LiH³⁺ in a hard spheroid

Let r₁ and r₂ be the distances from z = −2 and z = 2 on the axis. An electron is kept to r₁ + r₂ < 6, with ψ = 0 on the boundary and H = −½∇² − 1/r₁ − 3/r₂, in atomic units. Enclose E, the lowest level with L_z = 1, in the 3D continuum.

Bounds are rounded outwards (lower ones down, upper ones up), as are the least and greatest ratios before they are added. Gaps come from the printed numbers.

Removing the wall and merging the charges gives E ≥ −2.

With ξ, η = (r₁ ± r₂)/4 and ψ = (x + iy) f(ξ)g(η), 2r₁r₂(H − ε)ψ/ψ = α(ξ) + β(η), where
  αf = (1 − ξ²)f″ − 4ξf′ − (8εξ² + 16ξ)f,
  βg = (η² − 1)g″ + 4ηg′ + (8εη² − 8η)g.
For positive f and g that vanish at the wall, min α + min β ≥ 0 proves E ≥ ε, and max α + max β ≤ 0 proves E ≤ ε, since (H − ε)ψ/ψ then has one sign (Barta). Put ξ = 1 + ½t in f and η = 1 − 2t in g, with derivatives in t from now on. When a quotient's numerator and denominator are expanded in t^j(1 − t)^(n − j), it is a weighted mean of the ratios of their coefficients.

At ε = −0.7:
  αf = −(4t + t²)f″ − (8 + 4t)f′ − (10.4 + 2.4t − 1.4t²)f, and a finite α needs f″(1) = −(12/5)f′(1),
  f = (1 − t)(16 − 18t + 9t² − 2t³) = 16 − 34t + 27t² − 11t³ + 2t⁴,
  α = (105.6 − 91.2t − 10t² + 30t³ + 17.4t⁴ − 2.8t⁵)/(16 − 18t + 9t² − 2t³),
  with ratios 105.6/16 ≈ 6.600, 436.8/62 ≈ 7.045, 681.2/97 ≈ 7.023, 508.8/77 ≈ 6.608, 210.6/31 ≈ 6.794, 49/5 ≈ 9.800.
  βg = −(t − t²)g″ − (2 − 4t)g′ − (13.6 − 38.4t + 22.4t²)g,
  g = 43 − 155t + 253t² − 235t³ + 129t⁴ − 39t⁵ + 5t⁶,
  β = (−274.8 + 1621.2t − 5006t² + 9573.2t³ − 11663.6t⁴ + 8978t⁵ − 4185.2t⁶ + 1065.6t⁷ − 112t⁸)/(43 − 155t + 253t² − 235t³ + 129t⁴ − 39t⁵ + 5t⁶),
  with ratios −274.8/43 ≈ −6.391, −577.2/189 ≈ −3.054, −1352/372 ≈ −3.634, −1806.4/436 ≈ −4.143, −1381.6/334 ≈ −4.137, −711.2/170 ≈ −4.184, −240/56 ≈ −4.286, −45.2/11 ≈ −4.109, −3.6/1 ≈ −3.600.
Since 6.60 − 6.40 > 0, E ≥ −0.7.

At ε = −0.2:
  αf = −(4t + t²)f″ − (8 + 4t)f′ − (14.4 + 6.4t − 0.4t²)f,
  f = (1 − t)(15 − 15t + 6t² − t³) = 15 − 30t + 21t² − 7t³ + t⁴,
  α = (24 − 24t − 2.4t² − 2t³ + 8.8t⁴ − 0.4t⁵)/(15 − 15t + 6t² − t³),
  with ratios 24/15 ≈ 1.600, 96/60 ≈ 1.600, 141.6/96 ≈ 1.475, 86.8/77 ≈ 1.127, 21.6/31 ≈ 0.697, 4/5 ≈ 0.800.
  βg = −(t − t²)g″ − (2 − 4t)g′ − (9.6 − 22.4t + 6.4t²)g,
  g = 31 − 80t + 83t² − 41t³ + 8t⁴,
  β = (−137.6 + 644.4t − 1465.2t² + 1866.8t³ − 1302.4t⁴ + 441.6t⁵ − 51.2t⁶)/(31 − 80t + 83t² − 41t³ + 8t⁴),
  with ratios −137.6/31 ≈ −4.439, −181.2/106 ≈ −1.709, −307.2/148 ≈ −2.076, −302/111 ≈ −2.721, −113.2/48 ≈ −2.358, −27.2/11 ≈ −2.473, −3.6/1 ≈ −3.600.
Since 1.60 − 1.70 < 0, E ≤ −0.2.

Polynomials fitted to flatten α and β do better, and are checked exactly. Numerical solutions guide the fits and each ε. The ranges are taken at ε ≈ E, and gaps are relative to the free level's binding 9/8 for charge 3. Degrees 2 and 3 gave no enclosure.
degree | range of α | range of β | lower | upper | relative gap | seconds
4 | 0.28 | 1.1 | −0.70 | −0.34 | 0.32 | 0.2
6 | 6.4e-5 | 0.034 | −0.4085 | −0.4038 | 0.0042 | 0.1
8 | 4.3e-6 | 6.7e-4 | −0.405945 | −0.405855 | 8.0e-5 | 0.2
11 | 9.8e-10 | 6.4e-7 | −0.405900307 | −0.405900220 | 7.7e-8 | 0.2
α and β approach the separation constants 3.690 and −3.690 (uncertified).

Scaling the wall and both foci together:
focus's z | lower | upper
1.4 | 0.8193 | 0.8194
1.8 | −0.1420 | −0.1419
2 | −0.4060 | −0.4059
2.8 | −0.9253 | −0.9252